A sum of squares for a cluster–Ising model on the complete bipartite graph of 3 + 4 sites

Each site has a spin ½ with Pauli matrices X, Y, Z, and a string is a product of these. Enclose the lowest eigenvalue E₀ of
  (a) H = −2X₁Z₄Z₅Z₆Z₇ − 2X₂Z₄Z₅Z₆Z₇ − 2X₃Z₄Z₅Z₆Z₇ − 2Z₁Z₂Z₃X₄ − 2Z₁Z₂Z₃X₅ − 2Z₁Z₂Z₃X₆ − 2Z₁Z₂Z₃X₇ + Z₁Z₄ + Z₁Z₅ + 3Z₁Z₆ + Z₁Z₇ + Z₂Z₄ + Z₂Z₅ + Z₂Z₆ + 3Z₂Z₇ + 3Z₃Z₄ + Z₃Z₅ + Z₃Z₆ + Z₃Z₇
  (b) H = −4X₁Z₄Z₅Z₆Z₇ − 4X₂Z₄Z₅Z₆Z₇ − 4X₃Z₄Z₅Z₆Z₇ − 2Z₁Z₂Z₃X₄ − 2Z₁Z₂Z₃X₅ − 2Z₁Z₂Z₃X₆ − 2Z₁Z₂Z₃X₇ − 3X₁X₄ − 3X₁X₅ − 3X₁X₆ − 3X₁X₇ − 3X₂X₄ − 3X₂X₅ − 3X₂X₆ − 3X₂X₇ − 3X₃X₄ − 3X₃X₅ − 3X₃X₆ − 3X₃X₇

Bounds are rounded outwards (lower ones down, upper ones up). Unless stated otherwise, percentages come from the rounded numbers as printed.

(a) Giving each term its own lowest eigenvalue, E₀ ≥ −32. The aim is to write the energy as a constant plus squares A†A, whose means cannot be negative. H is unchanged by the site permutations (1 2 3)(4 6 7) and (1 2)(6 7). Average the ground state over the group that these generate, and write ≃ between operators that then have equal means. Then H ≃ −6X₁Z₄Z₅Z₆Z₇ − 6Z₁Z₂Z₃X₄ − 2Z₁Z₂Z₃X₅ + 6Z₁Z₄ + 3Z₁Z₅ + 9Z₁Z₆. In A†A, two strings with real coefficients leave a cross term only if they commute, and a relative factor i reverses that. Take
  A₁ = 6 − 2X₁Z₄Z₅Z₆Z₇ + 9Z₁Z₆ − 4iZ₂Z₃Y₆ + 2Z₁Z₂ + Z₁Z₃
    A₁†A₁ = 142 − 24X₁Z₄Z₅Z₆Z₇ + 108Z₁Z₆ + 24Z₁Z₂ + 12Z₁Z₃ + 16X₁Z₂Z₃Z₄Z₅X₆Z₇ − 72Z₁Z₂Z₃X₆ + 36Z₂Z₆ + 18Z₃Z₆ + 4Z₂Z₃ ≃ 142 − 24X₁Z₄Z₅Z₆Z₇ + 108Z₁Z₆ + 40Z₁Z₂ + 16Z₁X₂Z₃Z₄Z₅Z₆X₇ − 72Z₁Z₂Z₃X₄ + 54Z₁Z₄
  A₂ = 4Z₃Z₅ − 2iZ₁Z₂Y₅ + Z₁Z₃ + 2Z₂Z₃
    A₂†A₂ = 25 − 16Z₁Z₂Z₃X₅ + 8Z₁Z₅ + 16Z₂Z₅ + 4Z₁Z₂ ≃ 25 − 16Z₁Z₂Z₃X₅ + 24Z₁Z₅ + 4Z₁Z₂
  A₃ = 6 − 4X₁Z₄Z₅Z₆Z₇ + 3Z₁Z₄ − iZ₁Z₂Y₆ − iZ₁Z₃Y₆ + 2iZ₂Z₃Y₆ − 3Z₁Z₂
    A₃†A₃ = 76 − 48X₁Z₄Z₅Z₆Z₇ + 36Z₁Z₄ − 40Z₁Z₂ − 16X₁Z₂Z₃Z₄Z₅X₆Z₇ − 18Z₂Z₄ + 2Z₂Z₃ − 4Z₁Z₃ ≃ 76 − 48X₁Z₄Z₅Z₆Z₇ + 18Z₁Z₄ − 42Z₁Z₂ − 16Z₁X₂Z₃Z₄Z₅Z₆X₇
Let W = 2A₁†A₁ + 3A₂†A₂ + 2A₃†A₃, and compare it with the energy term by term:
operator | coefficient in W | in 24H
X₁Z₄Z₅Z₆Z₇ | 2·(−24) + 2·(−48) = −144 | −144
Z₁Z₂Z₃X₄ | 2·(−72) = −144 | −144
Z₁Z₂Z₃X₅ | 3·(−16) = −48 | −48
Z₁Z₄ | 2·54 + 2·18 = 144 | 144
Z₁Z₅ | 3·24 = 72 | 72
Z₁Z₆ | 2·108 = 216 | 216
Z₁Z₂ | 2·40 + 3·4 + 2·(−42) = 8 | 0
Z₁X₂Z₃Z₄Z₅Z₆X₇ | 2·16 + 2·(−16) = 0 | 0
1 | 2·142 + 3·25 + 2·76 = 511 | 0
So 24H ≃ W − 511 − 8Z₁Z₂. As ⟨W⟩ ≥ 0 and no string's mean exceeds 1 in size, E₀ ≥ (−511 − 8)/24 = −173/8 = −21.625.

For an upper bound, take these blocks side by side (unnormalized, with Z = 1 on ↑):
  |↑↓↑⟩ + |↓↑↑⟩ + 7|↓↓↑⟩ − |↓↓↓⟩ on sites 1, 2 and 6, with ⟨Z₁⟩ = ⟨Z₂⟩ = −25/26, ⟨Z₆⟩ = 25/26, ⟨X₁Z₆⟩ = ⟨X₂Z₆⟩ = 7/26, ⟨Z₁Z₂⟩ = 12/13, ⟨Z₁Z₆⟩ = ⟨Z₂Z₆⟩ = −12/13, ⟨Z₁Z₂X₆⟩ = −7/26
  |↑↑↑⟩ + 7|↓↑↑⟩ − |↓↑↓⟩ − |↓↓↑⟩ on sites 3, 4 and 7, with ⟨Z₃⟩ = −25/26, ⟨Z₄⟩ = ⟨Z₇⟩ = 25/26, ⟨Z₃X₄⟩ = ⟨Z₃X₇⟩ = ⟨X₃Z₄Z₇⟩ = 7/26, ⟨Z₃Z₄⟩ = ⟨Z₃Z₇⟩ = −12/13, ⟨Z₄Z₇⟩ = 12/13
  5|↑⟩ − |↓⟩ on site 5, with ⟨X₅⟩ = −5/13, ⟨Z₅⟩ = 12/13
A term's mean is the product of its parts' means in the blocks. This gives ⟨H⟩ = −2·(7/26)·(12/13)·(12/13) − 2·(7/26)·(12/13)·(12/13) − 2·(7/26)·(12/13)·(25/26) − 2·(12/13)·(7/26) − 2·(12/13)·(−25/26)·(−5/13) − 2·(−7/26)·(−25/26) − 2·(12/13)·(7/26) + (−25/26)·(25/26) + (−25/26)·(12/13) + 3·(−12/13) + (−25/26)·(25/26) + (−25/26)·(25/26) + (−25/26)·(12/13) − 12/13 + 3·(−25/26)·(25/26) + 3·(−12/13) + (−25/26)·(12/13) + (−25/26)·(25/26) − 12/13 ≤ −20.1093.

Hence −21.625 ≤ E₀ ≤ −20.1093, a gap of 7.5% of the trial energy's depth below the spectrum's mean (at 0). Numerically (uncertified) E₀ ≈ −20.9471, so the upper bound has 55% of the slack. Of the unrounded lower bound's slack in the ground state, in shares rounded to add up, the squares in turn hold 11%, 18%, 63%, and the leftover terms 8%.

(b) Term by term, E₀ ≥ −56. H is unchanged by the site permutations (4 5 6 7), (1 2), (1 3) and (4 5). Average the ground state over the group that these generate, and write ≃ between operators that then have equal means. Then H ≃ −12X₁Z₄Z₅Z₆Z₇ − 8Z₁Z₂Z₃X₄ − 36X₁X₄. Take
  A₁ = 10 − 3X₁Z₄Z₅Z₆Z₇ − 2Z₁Z₂Z₃X₄ − 9X₁X₇
    A₁² = 194 − 60X₁Z₄Z₅Z₆Z₇ − 40Z₁Z₂Z₃X₄ − 180X₁X₇ + 12Y₁Z₂Z₃Y₄Z₅Z₆Z₇ ≃ 194 − 60X₁Z₄Z₅Z₆Z₇ − 40Z₁Z₂Z₃X₄ − 180X₁X₄ + 12Y₁Z₂Z₃Y₄Z₅Z₆Z₇
Let W = A₁²:
operator | in W | in 5H
X₁Z₄Z₅Z₆Z₇ | −60 | −60
Z₁Z₂Z₃X₄ | −40 | −40
X₁X₄ | −180 | −180
Y₁Z₂Z₃Y₄Z₅Z₆Z₇ | 12 | 0
1 | 194 | 0
So 5H ≃ W − 194 − 12Y₁Z₂Z₃Y₄Z₅Z₆Z₇. Thus E₀ ≥ (−194 − 12)/5 = −206/5 = −41.2.

For an upper bound, start from the state with Z₁Z₂Z₃X₄ = Z₁Z₂Z₃X₅ = Z₁Z₂Z₃X₆ = Z₁Z₂Z₃X₇ = X₁Z₄Z₅Z₆Z₇ = X₂Z₄Z₅Z₆Z₇ = X₃Z₄Z₅Z₆Z₇ = 1. With c = cos θ and s = sin θ, U = exp(iθG/2) has U†PU = cP + i·sPG if P anticommutes with G. Apply U for
  G = Z₁Z₂Y₃, c₁ = 3/5, s₁ = −4/5
Only products of the fixed strings have nonzero means in the starting state, so ⟨X₁Z₄Z₅Z₆Z₇⟩ = ⟨X₂Z₄Z₅Z₆Z₇⟩ = ⟨X₃Z₄Z₅Z₆Z₇⟩ = ⟨Z₁Z₂Z₃X₄⟩ = ⟨Z₁Z₂Z₃X₅⟩ = ⟨Z₁Z₂Z₃X₆⟩ = ⟨Z₁Z₂Z₃X₇⟩ = c₁ = 3/5, ⟨X₁X₄⟩ = ⟨X₁X₅⟩ = ⟨X₁X₆⟩ = ⟨X₁X₇⟩ = ⟨X₂X₄⟩ = ⟨X₂X₅⟩ = ⟨X₂X₆⟩ = ⟨X₂X₇⟩ = ⟨X₃X₄⟩ = ⟨X₃X₅⟩ = ⟨X₃X₆⟩ = ⟨X₃X₇⟩ = −s₁ = 4/5. This gives ⟨H⟩ = −4·(3/5) − 4·(3/5) − 4·(3/5) − 2·(3/5) − 2·(3/5) − 2·(3/5) − 2·(3/5) − 3·(4/5) − 3·(4/5) − 3·(4/5) − 3·(4/5) − 3·(4/5) − 3·(4/5) − 3·(4/5) − 3·(4/5) − 3·(4/5) − 3·(4/5) − 3·(4/5) − 3·(4/5) = −204/5 = −40.8.

Hence −41.2 ≤ E₀ ≤ −40.8, a gap of 0.98% of the trial energy's depth below the spectrum's mean (at 0). Numerically E₀ ≈ −41.1825, so the upper bound has 96% of the slack.